Weighted clusters for the spin-1/2 Heisenberg model on a modulated square lattice, J = (−0.4, 1, 1, 0.5)

Spins 1/2 sit on an infinite square lattice with a periodic pattern of couplings. Its 2D cell has eight sites (A1, A2, B1, B2, C1, C2, D1, D2), and C2(0,−1) is C2 shifted by (0,−1) cells. Each cell's 16 bonds form four symmetry classes:
class 1, J₁ = −0.4: A1–B1, A1–B2, A2–B1, A2–B2 (making squares)
class 2, J₂ = 1: A1–C1, A1–C2(0,−1), A2–C1(−1,0), A2–C2(−1,−1) (making squares)
class 3, J₃ = 1: B1–D1, B1–D2, B2–D1(−1,−1), B2–D2(0,−1) (making chains)
class 4, J₄ = 0.5: C1–D1, C1–D2(1,0), C2–D1, C2–D2 (making chains)
H = Σ J Sᵢ·Sⱼ counts each bond once, with ħ = 1. Bound the ground-state energy per site, e.

Bounds are rounded outwards (lower ones down, upper ones up). Unless stated otherwise, gaps and percentages come from the printed numbers.

Let c₁, c₂, c₃, c₄ be the means of ⟨S·S⟩ over each class. Then e = −0.2 c₁ + 0.5 c₂ + 0.5 c₃ + 0.25 c₄. Adding angular momenta shows −c₁ ≥ −1/4 on a bond, 2c₃ ≥ −1 on a two-arm star (B1, D1, D2) and 2c₂ + c₄ ≥ −5/4 on a three-arm star (C1, A1, D1, A2(1,0)). Multiplying by 0.2, 0.25 and 0.25 and summing gives e ≥ −0.6125.

Any state bounds e from above. These repeat a unit along the given cell vectors, perhaps with commuting or disjoint gates on top, so that interval arithmetic can evaluate them on the infinite lattice.
optimized unit | repeated by | e ≤
eight unentangled spins | (1,0) (0,1) | −0.2755
eight spins with 16 commuting gates exp(−iθSᶻSᶻ), one a bond, in local axes | (1,0) (0,1) | −0.4227
one 16-site and two 4-site clusters | (2,1) (1,−1) | −0.4659
one 16-site cluster joined by two 4-site gates | (1,1) (1,−1) | −0.4739

For Anderson's cluster bound, spread one cell's total couplings, −1.6 for c₁, 4 for c₂, 4 for c₃ and 2 for c₄, over the matching terms in a cluster, to make an operator W. Averaged over its symmetry copies, ⟨W⟩ = 8e in the ground state, so e ≥ λ/8 for its lowest eigenvalue λ. The weights can be tuned, and other terms added with weights that cancel over equivalent places, since neither changes that average. These are six of 48 clusters tried with tuned weights, each the best trade-off of bound and simplicity in its size range, except V, picked as a weaker contrast:
I, a class-4 bond with four of its six neighbours: C1, D1, A1, B1, B2(1,1), A2(1,0)
II, C1 with its four neighbours and three further sites: C1, D1, D2(1,0), B2(1,1), A1, A2(1,0), B1, B1(1,0)
III, C1 with its four neighbours and six further sites: C1, A1, A2(1,0), C2(0,−1), D1, D2(1,0), B2(1,1), B1, B1(1,0), D2, D1(1,0)
IV, D1 with its four neighbours and eight further sites: D1, B1, B2(1,1), C1, C2, A1, A2(1,1), D2, D2(1,0), A1(0,1), A2(1,0), B1(1,0), B2(0,1)
V, a square with six of its eight neighbours and three further sites: B1, D1, C2, D2, A1, A2, B2, C1, C1(−1,0), A1(0,1), A2(1,1), D1(−1,0), D2(1,0)
VI, a class-2 square with its eight neighbours and four further sites: A1, C1, A2(1,0), C2(0,−1), B1, B2, B1(1,0), B2(1,0), A2, A1(1,0), D1, D1(0,−1), D2(1,0), D2(0,−1), B1(0,−1), B2(1,1)

The table has certified lower bounds on e, with the number of free weights in brackets. The gap is from a row's best bound to the best trial state's energy, relative to that energy's magnitude, 0.4739.
cluster | sites | bonds by class | equal weights | tuned weights | added pair terms | added four-site terms | gap | seconds
I | 6 | 1+2+2+1 | −0.5338 | −0.5275 (2) | −0.5264 (3) | −0.5255 (4) | 11% | <0.1
II | 8 | 2+2+4+2 | −0.5103 | −0.5070 (1) | none free | none free | 7.0% | 0.2
III | 11 | 2+4+6+2 | −0.5273 | −0.4971 (3) | −0.4965 (5) | −0.4954 (11) | 4.5% | 0.4
IV | 13 | 4+4+6+4 | −0.5037 | −0.4960 (5) | −0.4945 (12) | not run | 4.3% | 1
V | 13 | 4+4+2+6 | −0.5910 | −0.5401 (4) | −0.5070 (10) | not run | 7.0% | 4
VI | 16 | 8+4+8+4 | −0.5181 | −0.4959 (2) | none free | not run | 4.6% | 12
On IV, tuned weights close 26% of the gap from −0.5037 and added pair terms 5.0%. The 11 sites of III beat the 13 of V by 0.0116.

Number the sites of IV from 1 to 13. Each row's terms share its weight evenly.
for | terms | equal weight | mean in a ground state of that W | tuned weight
c₁ | 2–6, 3–7 | −0.8 | 0.075 | −1.2
c₁ | 10–13, 11–12 | −0.8 | 0.066 | −0.4
c₂ | 4–6, 5–7 | 2 | −0.495 | 2
c₂ | 4–11, 5–10 | 2 | −0.483 | 2
c₃ | 1–2, 1–3 | 4/3 | −0.447 | 2.1
c₃ | 2–8, 3–9 | 4/3 | −0.362 | 1.4
c₃ | 8–13, 9–12 | 4/3 | −0.587 | 0.5
c₄ | 1–4, 1–5 | 1 | −0.053 | 1.2
c₄ | 4–9, 5–8 | 1 | −0.045 | 0.8
Equal weights let c₃ be −0.587 on 8–13 but −0.362 on the equivalent 2–8. Tuning gives these two terms the weights 0.25 and 0.70, and both means become −0.446 in a mixture of the tuned W's lowest states. For total Sᶻ = 1/2, 3/2, 5/2, 7/2, 9/2, W's lowest levels are −3.9697, −3.9697, −3.8430, −3.1545, −1.8838, and no other sector goes below the least of them. With these rounded weights, interval Cholesky factorization proves W ≥ −3.9698, so e ≥ −0.4963. The table's −0.4960 comes from a separate certificate, with the weights tuned to seven decimals.

That optimum still tells apart operators that the lattice makes equivalent. Added terms equalize the sets (a), (b) and (c) in turn, each the best of up to four tried, using three of the seven further free weights.
set | added terms | mean just before its turn | weight
(a) | S·S on 2–11, 3–10 | 0.021 | −0.25
(a) | S·S on 6–12, 7–13 | 0.069 | 0.25
(b) | S·S on 2–4, 3–5 | −0.009 | −0.46
(b) | S·S on 4–12, 5–13 | 0.013 | 0.46
(c) | S·S on 1–6, 1–7 | 0.005 | −0.23
(c) | S·S on 8–10, 9–11 | 0.020 | 0.23
The nine earlier weights are now −1.48, −0.12, 2.04, 1.96, 2.2, 1.33, 0.47, 1.11, 0.89. With this rounding, W ≥ −3.9568, so e ≥ −0.4946, a gain of 0.0017. With unrounded weights, the three steps bring 50%, 34% and 16% of the gain. The table's −0.4945 comes from a separate certificate, with all twelve free weights tuned to seven decimals.

The best lower bound is the table's entry for IV with added pair terms, whose certificate isn't printed. So −0.4945 ≤ e ≤ −0.4739, which is 0.1984 to 0.2190 below the unentangled state's −0.2755. Diagonalizing 16 sites with periods (1,1) (1,−1) gives an uncertified −0.4840.
uncertified mean | optimum of cluster IV | best trial state | difference × coefficient in e
c₁ | 0.0610 | −0.0023 | 0.0127
c₂ | −0.4865 | −0.4910 | −0.0023
c₃ | −0.4434 | −0.4281 | 0.0077
c₄ | −0.0693 | −0.0596 | 0.0024
The last column adds up to 0.0205, which differs from cluster IV's gap of 0.0206 owing to rounding.

Retuning cluster IV, without added terms, at other values of J₄ gives these bounds, beside its uncertified means:
J₄ | e ≥ | c₁ | c₂ | c₃ | c₄
−0.1 | −0.5058 | 0.17 | −0.49 | −0.44 | 0.10
0.1 | −0.4973 | 0.15 | −0.50 | −0.45 | 0.06
0.3 | −0.4936 | 0.11 | −0.50 | −0.45 | 0.01
0.7 | −0.5056 | 0.03 | −0.47 | −0.44 | −0.13
0.9 | −0.5217 | −0.01 | −0.45 | −0.42 | −0.19
1.3 | −0.5707 | −0.07 | −0.40 | −0.39 | −0.29
Used as a trial state at another J₄, the original ground state has energy e + (0.5 c₄)(J₄ − 0.5), which can't be below that row's bound. Since e ≤ −0.4739, J₄ = 0.9 gives c₄ ≥ (−0.5217 + 0.4739)/0.2 ≥ −0.239 and J₄ = −0.1 gives c₄ ≤ (−0.5058 + 0.4739)/(−0.3) ≤ 0.107.